A four-state model of the inverse-distance sum at N in NCl⁻, bounded by hand

NCl⁻ has a bond of 1.79 Å, with z pointing from N to Cl. Take the Coulomb Hamiltonian Ĥ of 9 electrons (16 more are frozen) in 6 orbitals: 2π⁴ 7σ² 3π³ of Hartree–Fock (ROHF) in aug-cc-pVDZ, and the virtual combination with the largest summed exchange integrals with them. A is the inverse-distance sum at N, Σ1/r over the active electrons, with r measured from the N nucleus (in a₀⁻¹).

Keep only the ROHF determinant Φ and the normalized parts 7σ² → 8σ² of ĤΦ, 7σ → 8σ of AΦ and 2π 7σ → 3π 8σ of ĤΦ. In that order, rounding defines a finite model. With rows separated by semicolons, the energy above Φ's, in 0.01 Eh, is
H = [0, 14, 0, 5; 14, 124, 11, 5; 0, 11, 72, 2; 5, 5, 2, 125],
and A = 4.8084 + 0.01B, with
B = [0, 0, 41, 0; 0, 57, 41, 0; 41, 41, 29, 10; 0, 0, 10, 89].
Enclose ⟨B⟩ in the lowest eigenvector ψ of H, whose eigenvalue is E₀. Bounds are rounded outwards.

The bounds on s² and 2sΔ, and the second proof's energy U, are rounded up before they are used. Widths and the percentage come from the printed numbers.

Without its first row and column, H has Gershgorin discs that start at 124 − 11 − 5 = 108, 72 − 11 − 2 = 59 and 125 − 5 − 2 = 118. By interlacing, its second eigenvalue is at least β = 59. The discs of B give −63 ≤ B ≤ 121. A trial vector with mean energy U and variance σ² is within an angle of ψ whose sine s obeys s² ≤ σ²/(σ² + (β − U)²). If B has mean b and variance Δ² in it, splitting ψ along and across it gives b − 2sΔ − s²(b + 63) ≤ ⟨B⟩ ≤ b + 2sΔ + s²(121 − b).

Φ itself has U = b = 0, σ² = 14² + 5² = 221 and Δ² = 41² = 1681. So s² ≤ 221/(221 + 59²) ≈ 0.0597, 2sΔ ≤ 20.1, and ⟨B⟩ lies in [−24, 28].

First-order perturbation theory gives (1, −14/124, 0/72, −5/125), and 20 times that rounds to v = (20, −2, 0, −1). Then v·v = 405, Hv = (−33, 27, −24, −35) and Bv = (0, −114, 728, −89), so U = −679/405 ≈ −1.67654, σ² = 3619/405 − U² ≈ 6.1250, b = 317/405 ≈ 0.783 and Δ² = 550901/405 − b² ≈ 1360. So s² ≤ 6.1250/(6.1250 + 60.677²) ≈ 0.00167, 2sΔ ≤ 3.02, and ⟨B⟩ lies in [−2.4, 4.1].

Correcting each entry but the first by its residual over H_ii − U gives (20, −2 − 23.6/125.7, 24/73.7, −1 + 36.7/126.7), and 5 times that rounds to v = (100, −11, 2, −4). Then v·v = 10141, Hv = (−174, 38, 15, −51) and Bv = (82, −545, 3667, −336), so U = −17584/10141 ≈ −1.733951, σ² = 34546/10141 − U² ≈ 0.39998, b = 22873/10141 ≈ 2.255 and Δ² = 13863534/10141 − b² ≈ 1362. So s² ≤ 0.39998/(0.39998 + 60.734²) ≈ 0.000109, 2sΔ ≤ 0.771, and ⟨B⟩ lies in [1.4, 3.1].

A second proof needs no gap. If H + λB − L is positive, its mean in ψ gives λ⟨B⟩ ≥ L − E₀ ≥ L − U, with U = −1.7339 from the last v. Each L is just under the lowest eigenvalue of H + λB, found numerically, at the best of 12 round λ of each sign. For λ = 0.01 and L = −1.7186 that matrix is [1.7186, 14, 0.41, 5; 14, 126.2886, 11.41, 5; 0.41, 11.41, 74.0086, 2.1; 5, 5, 2.1, 127.6086]. Eliminating from the last row up, exactly but shown rounded, leaves [1.52269, 13.80409, 0.32772; 13.80409, 126.09269, 11.32772; 0.32772, 11.32772, 73.97404], then [1.52124, 13.7539; 13.7539, 124.35806], and finally 1.52124 − 13.7539²/124.35806 ≈ 7×10⁻⁵. All pivots are positive, so ⟨B⟩ ≥ (−1.7186 + 1.7339)/0.01 = 1.53.

For λ = −0.01 and L = −1.76 that matrix is [1.76, 14, −0.41, 5; 14, 125.19, 10.59, 5; −0.41, 10.59, 73.47, 1.9; 5, 5, 1.9, 125.87]. Eliminating from the last row up, exactly but shown rounded, leaves [1.56138, 13.80138, −0.48547; 13.80138, 124.99138, 10.51453; −0.48547, 10.51453, 73.44132], then [1.55817, 13.87089; 13.87089, 123.48603], and finally 1.55817 − 13.87089²/123.48603 ≈ 9×10⁻⁵. All pivots are positive, so ⟨B⟩ ≤ (−1.76 + 1.7339)/(−0.01) = 2.61.

The second proof's interval is 1.6 times narrower than the first proof's best. Together they put ⟨B⟩ in [1.53, 2.61], and this model's ⟨A⟩ in [4.8237, 4.8345] a₀⁻¹. Diagonalization (uncertified) gives E₀ = −1.7373, a second eigenvalue of 69.9 against β = 59, and ⟨B⟩ = 2.069, of whose size the width is 52%. With all ²B₂ states of these orbitals, ⟨A⟩ would be 4.832; the bounds cover neither the truncation nor the rounding.